22 spin-polarized electrons on Haldane's sphere at 2l = 34 with Coulomb repulsion in the n = 2 level

N = 22 spin-polarized electrons share the 35 orbitals of one Landau level on a sphere, a finite shell with l = 17. That is one flux quantum above the value 2l = (3/2) N of the conjugate Laughlin ν = 2/3 state. With n_m the number of pairs of angular momentum 2l − m (m odd), and Haldane's pseudopotentials V_m as coefficients,
H = 0.4069 n₁ + 0.3659 n₃ + 0.3078 n₅ + 0.2463 n₇ + 0.2153 n₉ + 0.1954 n₁₁ + 0.1815 n₁₃ + 0.1711 n₁₅ + 0.1632 n₁₇ + 0.157 n₁₉ + 0.1521 n₂₁ + 0.1482 n₂₃ + 0.1451 n₂₅ + 0.1428 n₂₇ + 0.1411 n₂₉ + 0.14 n₃₁ + 0.1394 n₃₃.
These are the rounded values for 1/r (in units of e²/εℓ) in the n = 2 Landau level, with r the chord in magnetic lengths ℓ and radius √15. There is no neutralizing background. Bound the ground-state energy E.

Bounds are rounded outwards (lower ones down, upper ones up), and the certificate's constant down. Gaps come from the printed numbers.

The 17 numbers n_m ≥ 0 sum to 231. Spread evenly over the pair states they give 55.365, the mean energy of all 1.5×10⁹ states. The occupations 00111111111110000000001111111111100 of the L_z orbitals give E ≤ 54.425. An unrestricted determinant (0.4 s) gives E ≤ 54.373. Gaps to the best upper bound are given as shares of the 0.992 gained below that mean.

Minimizing ⟨H⟩ over mean n_m, under conditions that every state obeys, bounds E from below. The rank-k density multipole has the square G_k = 22 + 2 Σ R_k(m) n_m ≥ 0, where the 6j symbol in R_k(m) = 35(−1)^m{17 17 34−m; 17 17 k} makes it a polynomial in x = (34 − m)(35 − m)/612 − 1: R₁ = x, R₂ = (612 x² + x − 204)/407. The 13 holes form h_m = n_m − (9/35) w_m ≥ 0 pairs in a channel of w_m states, so n₁ ≥ 603/35, n₃ ≥ 81/5, n₅ ≥ 531/35 and so on.
With G₁ alone, the minimum 46.584 has n₉ ≈ 72.73 and n₁₁ ≈ 158.27, where R₁ ≈ 0.062, −0.098 and G₁ = 0. Dually, with rounded multipliers, every V_m ≥ 0.2075 + 0.1243 R₁, and Σ R_k n_m ≥ −11, so E ≥ 231·0.2075 − 11·0.1243 ≥ 46.565.
With G₁ and G₂ alone, the minimum 51.935 has n₁ ≈ 6.53, n₇ ≈ 168.25 and n₃₃ ≈ 56.22, where R₂ ≈ 0.545, −0.417, 0.990 and G₁ = G₂ = 0. Dually, again with rounded multipliers, every V_m ≥ 0.2356 + 0.1622 R₁ + 0.0661 R₂, so E ≥ 231·0.2356 − 11·0.2283 ≥ 51.912.
With G₁, …, G₃ alone, the minimum 52.917 has n₁ ≈ 39.42, n₉ ≈ 127.43, n₂₃ ≈ 43.01 and n₂₅ ≈ 21.14, where R₃ ≈ 0.209, −0.097, −0.027, −0.269 and G₁ = G₂ = G₃ = 0.
With G₁, …, G₆ alone, the minimum 53.021 has n₁ ≈ 38.95, n₇ ≈ 19.06, n₉ ≈ 96.90, n₁₇ ≈ 13.95, n₁₉ ≈ 38.46 and n₃₃ ≈ 23.69, where R₆ ≈ −0.440, 0.022, −0.282, 0.331, 0.167, 0.931 and G₁ = G₂ = G₃ = G₅ = G₆ = 0.
Each row gives the bound, and the multipole that its minimum violates most, both from unrounded n_m.
conditions | E ≥ | gap | worst multipole | time
G_k, k ≤ 1 | 46.584 | 785% | G₂ = −204 | <1 ms
G_k, k ≤ 2 | 51.935 | 246% | G₃ = −195 | 2 ms
G_k, k ≤ 3 | 52.917 | 147% | G₆ = −133 | 2 ms
G_k, k ≤ 4 | 52.917 | 147% | G₆ = −133 | 2 ms
G_k, k ≤ 5 | 52.917 | 147% | G₆ = −133 | 2 ms
G_k, k ≤ 6 | 53.021 | 136% | G₇ = −131 | 4 ms
G_k, k ≤ 8 | 53.708 | 67% | G₉ = −42 | 6 ms
G_k, k ≤ 10 | 53.785 | 59% | G₁₂ = −75 | 8 ms
G_k, k ≤ 12 | 53.794 | 58% | G₁₃ = −68 | 10 ms
G_k, k ≤ 16 | 53.853 | 52% | G₁₉ = −23 | 20 ms
G_k, k ≤ 20 | 53.867 | 51% | all ≥ 0 | 70 ms
all G_k, holes | 53.949 | 43% | all ≥ 0 | 0.1 s
Onsager's choice, subtracting the potential's own multipole expansion, gives 52.702 (gap 168%).

A rounded certificate for the full linear program subtracts
0.07876 G₁ + 0.0342 G₂ + 0.00733 G₃ + 0.00186 G₅ + 0.00379 G₆ + 0.00289 G₇ + 0.00089 G₈ + 0.00005 G₂₀ + 0.00018 G₂₁ + 0.00015 G₂₂ + 0.02228 h₃ + 0.01717 h₅ + 0.00019 h₁₇ + 0.00041 h₁₉ + 0.0003 h₂₁ + 0.00019 h₂₃
from H, leaving the constant −2.232586 and pair energies ≥ 0.243196. So E ≥ 231·0.243196 − 2.232586 ≥ 53.945. The best trial state's excess of 0.428 over that sits, by unrounded values, in h₅ (26%), h₃ (18%), G₂ (18%), G₁ (14%), G₃ (7%) and G₆ (6%), with the other 11% in smaller terms. The unrounded certificate, which isn't printed, proves the stronger 53.949.

For cubic O, O†O + OO† has no three-body part, so it constrains the n_m too. Its positivity for O = a†a†a† (T1: 47 blocks up to 6×6, 0.1 s) gives 53.986 (gap 39%). Adding O = a†a†a (T2: 51 blocks up to 17×17, 0.4 s) gives 54.162 (gap 21%). In all, 54.162 ≤ E ≤ 54.373, with the lower bound from the run with T2, whose own certificate isn't printed.

The mean n_m for m ≤ 19 at each optimum, and the structure factor from all the unrounded n_m (uncertified):
m | x | spread evenly | linear program | + T1, T2 | best trial
1 | 0.83 | 26.01 | 26.83 | 25.29 | 24.83
3 | 0.62 | 24.46 | 16.20 | 18.52 | 19.73
5 | 0.42 | 22.91 | 15.17 | 18.72 | 21.76
7 | 0.24 | 21.35 | 28.67 | 27.80 | 23.25
9 | 0.06 | 19.80 | 31.22 | 21.90 | 23.14
11 | −0.10 | 18.25 | 14.27 | 22.59 | 21.13
13 | −0.25 | 16.69 | 24.76 | 18.30 | 18.12
15 | −0.38 | 15.14 | 15.65 | 14.91 | 15.10
17 | −0.50 | 13.59 | 9.00 | 11.98 | 12.27
19 | −0.61 | 12.04 | 7.97 | 9.47 | 10.18
G_k/22 for k = 1, …, 12, linear program: 0, 0, 0, 2.18, 0, 0, 0, 0, 0.74, 0.67, 0.31, 0.06.
+ T1, T2: 0.003, 0.03, 0.16, 1.47, 0.26, 0.18, 0.17, 0.27, 0.44, 0.57, 0.49, 0.38.
Best trial: 0.03, 0.10, 0.19, 1.21, 0.27, 0.28, 0.30, 0.34, 0.38, 0.44, 0.46, 0.50.

Adding ⟨H⟩ ≤ 54.373 and extremizing each quantity proves that every ground state has 20.54 ≤ ⟨n₁⟩ ≤ 28.47, 16.20 ≤ ⟨n₃⟩ ≤ 27.56, 5.31 ≤ ⟨G₄⟩ ≤ 35.22 and G₁ ≤ 2.67. As L(L + 1) = 306 G₁, its angular momentum is L ≤ 28, out of a possible 143.